An octomino in the magnetic field B = 2

· ■ ■ ·
■ ■ ■ ■
■ · · ■

These unit squares have the origin at the picture's lower left corner. Bound the lowest eigenvalue λ₁ of the continuum (−i∇ − A)², with curl A = B and hard walls.

Bounds, including that on |A|, are rounded outwards (lower ones down, upper ones up). Percentages come from the printed bounds.

The flux is 2×8/2π = 2.55 quanta. Take A = B(−0.5y + 0.5, 0.5x − 1).

hull corner | A/B | squared
(0, 0) | (0.5, −1) | 1.25
(4, 0) | (0.5, 1) | 1.25
(4, 2) | (−0.5, 1) | 1.25
(3, 3) | (−1, 0.5) | 1.25
(1, 3) | (−1, −0.5) | 1.25
(0, 2) | (−0.5, −1) | 1.25

So |A| ≤ 1.12B, and by the triangle inequality no √λₙ moves faster than 1.12 per unit of B. If the bound so carried for level n exceeds Ritz value n − 1, Lehmann–Goerisch restores tight lower bounds below n. Each step thus spends at least one level. At B = 0, where Lehmann–Goerisch starts the chain from Liu's bound on a higher level, 4.4678 ≤ λ₁ ≤ 4.4682. Each row carries one bound to the next field, checks it against the Ritz value below it, and encloses λ₁ there.

at the old B | new B | carried bound | Ritz | λ₁
λ₁₇ ≥ 39.26 | 0.2 | (√39.26 − 0.224)² ≥ 36.50 | λ₁₆ ≤ 35.90 | 4.470 to 4.472
λ₁₆ ≥ 35.61 | 0.36 | (√35.61 − 0.1792)² ≥ 33.50 | λ₁₅ ≤ 32.99 | 4.476 to 4.478
λ₁₅ ≥ 32.72 | 0.44 | (√32.72 − 0.0896)² ≥ 31.70 | λ₁₄ ≤ 31.08 | 4.481 to 4.482
λ₁₄ ≥ 30.88 | 0.46 | (√30.88 − 0.0224)² ≥ 30.63 | λ₁₃ ≤ 30.21 | 4.482 to 4.484
λ₁₃ ≥ 29.89 | 0.58 | (√29.89 − 0.1344)² ≥ 28.43 | λ₁₂ ≤ 28.23 | 4.491 to 4.492
λ₁₁ ≥ 27.85 | 0.84 | (√27.85 − 0.2912)² ≥ 24.86 | λ₁₀ ≤ 24.64 | 4.517 to 4.518
λ₁₀ ≥ 24.40 | 1.04 | (√24.40 − 0.224)² ≥ 22.23 | λ₉ ≤ 21.93 | 4.543 to 4.545
λ₉ ≥ 21.83 | 1.26 | (√21.83 − 0.2464)² ≥ 19.58 | λ₈ ≤ 19.35 | 4.578 to 4.580
λ₈ ≥ 19.32 | 1.5 | (√19.32 − 0.2688)² ≥ 17.02 | λ₇ ≤ 16.81 | 4.624 to 4.626
λ₇ ≥ 16.76 | 1.54 | (√16.76 − 0.0448)² ≥ 16.39 | λ₆ ≤ 16.30 | 4.633 to 4.634
λ₆ ≥ 16.17 | 1.84 | (√16.17 − 0.336)² ≥ 13.58 | λ₅ ≤ 13.52 | 4.703 to 4.705
λ₅ ≥ 13.40 | 2 | (√13.40 − 0.1792)² ≥ 12.12 | λ₄ ≤ 11.40 | 4.74596 to 4.74668

After 12 steps with 1521 quintic functions (4.5 s), 4.74596 ≤ λ₁ ≤ 4.74668, a width of 0.26% of the magnetic shift, which is about 4.74668 − 4.4678 = 0.27888. Also 8.478 ≤ λ₂ ≤ 8.485 and 9.787 ≤ λ₃ ≤ 9.797. The Landau bound λ₁ ≥ B reaches 42% of λ₁, and the diamagnetic bound, which is the field-free 4.4678, reaches 94%. Uncertified, the field-free state has the position covariance C ≈ [0.203, 0; 0, 0.137], so its shift B² det C/tr C ≈ 0.327 in the best linear gauge is 1.17 times the true one.